Band bottom of a hexagonal array of quantum dots with plane group p6

A particle in the infinite continuum has H = −∇²/(4π²) + V. The cell is spanned by two unit vectors 120° apart. With centres in fractional coordinates, V = −30 in discs of radius 0.11 centred at (1/6, 1/2), (1/3, 5/6), (1/2, 1/3), (1/2, 2/3), (2/3, 1/6) and (5/6, 1/2); and V = 0 elsewhere. Bound its least energy E₀.

Bounds are rounded outwards (lower ones down, upper ones up), and each term in a sum's upper bound is rounded up. Percentage widths come from the printed numbers.

The discs fill f = 6×π×0.11²/(√3/2) ≈ 0.263364 of the cell. So ⟨V⟩ ≈ −7.901, its variance is σ² ≈ 174.603, and −30 ≤ E₀ ≤ −7.90. Wave vectors are listed in the reciprocal basis, so exp(2πi G·r) is periodic for integers G = (h, j), and |G|² = (4/3)[h² + hj + j²]. The ground state is periodic, and every wave but the constant has kinetic energy t = |G|² ≥ 4/3. Temple's bound fails, since 4/3 − 30 doesn't exceed ⟨V⟩. Capping all those t at 4/3 lowers H to 4/3 + V minus 4/3 times the projector on the constant. So E is a lower bound if 4/3 + V − E is positive, with harmonic mean at least 4/3. At E = −29.03 that mean is 1/(0.263364/(4/3 − 0.97) + 0.736636/(4/3 + 29.03)) ≈ 1.335.

The Fourier coefficients are V(G) = V f F S, where F = 2J₁(x)/x at x = 2π|G| × radius, and S is the mean of exp(−2πi G·r) over the centres. Let w sum |V(G)|² over a set of equivalent G, so that by Parseval the w total σ². Among the first shells, it vanishes for (2, 0). Off the constant, H ≥ t − 30, so by the Schur complement any E below −86/3 with Σ w/(t − 30 − E) ≤ ⟨V⟩ − E is a lower bound. Try E = −31.39, with F and w calculated from unrounded values:

G | count | t | x | F | S | w | w/(t + 1.39) ≤
(1, 0) | 6 | 4/3 | 0.80 | 0.922 | −0.333 | 35.413 | 13.004
(1, 1) | 6 | 4 | 1.38 | 0.779 | 0.167 | 6.321 | 1.173
(1, 2) | 6 | 28/3 | 2.11 | 0.537 | 0.667 | 48.026 | 4.479
(2, 1) | 6 | 28/3 | 2.11 | 0.537 | −0.333 | 12.006 | 1.120
(3, 0) | 6 | 12 | 2.39 | 0.436 | −0.333 | 7.895 | 0.590
(2, 2) | 6 | 16 | 2.76 | 0.305 | −0.5 | 8.698 | 0.501
(1, 3) | 6 | 52/3 | 2.88 | 0.266 | −0.333 | 2.954 | 0.158
(3, 1) | 6 | 52/3 | 2.88 | 0.266 | 0.667 | 11.817 | 0.632

The remaining 41.473, or 24% of σ², has t ≥ 64/3 and adds at most 1.826. The total, 23.483, is under ⟨V⟩ − E ≥ 23.489, so E₀ ≥ −31.39, which is worse than −29.03, and even than min V.

In real space, cut out a disc of radius 0.144 around each dot, with a free (Neumann) wall, which can only lower the energy. These don't overlap, and H ≥ 0 between them. At E = −23.43 the radial solution J₀(qr) has q ≈ 16.105, no node, and u′/u ≈ −26.24 at r = 0.11. The outer solution, with decay rate 30.41 and no slope at the wall, has the lower value −26.27 there. Joined, they make a positive u with Hu ≥ Eu, so E₀ ≥ −23.43, which is better than −29.03.

Now keep all waves below t = Λ, and write [g] for a function's matrix in them. Schur's bound subtracts ([V²] − [V]²)/(Λ − 30 − E) from [V]. Capping the kinetic energy at Λ replaces [V] by [1/(Λ + V − E)]⁻¹ − Λ + E, since a positive g is at least [1/g]⁻¹. Either way, E is a lower bound if t plus that matrix has no eigenvalue below E.

waves | Λ | Ritz (upper) | Schur | capped | width/(⟨V⟩ − E₀) | time
1 | 4/3 | −7.90 | −35.09 | −29.03 | 142% | 4 ms
7 | 4 | −13.47 | −36.00 | −27.58 | 95% | 5 ms
19 | 28/3 | −16.29 | −32.97 | −25.38 | 61% | 7 ms
73 | 28 | −22.59 | −24.27 | −23.37 | 5.2% | 13 ms
199 | 76 | −22.70 | −23.03 | −22.95 | 1.7% | 56 ms
595 | 676/3 | −22.783 | −22.836 | −22.832 | 0.33% | 0.7 s

So −22.832 ≤ E₀ ≤ −22.783. From 73 waves on, the width falls about as Λ^−1.3. The Ritz state has kinetic energy 5.1, and 93% of its weight in the discs, which fill 26%.

Second-order perturbation theory has Σw/t ≈ 26.5598 + 1.5803 + 5.1456 + 1.2864 + 0.6579 + 0.5436 + 0.1704 + 0.6818, plus at most 1.945. Its energy, in [−46.48, −44.52], is provably too low.

At other strengths:

V scaled by | ⟨V⟩ | capped, one wave | E₀ from 199 waves
−1 | 7.90 | 0.33 | [0.872, 0.885]
0.25 | −1.98 | −6.57 | [−3.800, −3.770]
1 | −7.90 | −29.03 | [−22.95, −22.70]
4 | −31.60 | −119.03 | [−111.13, −110.18]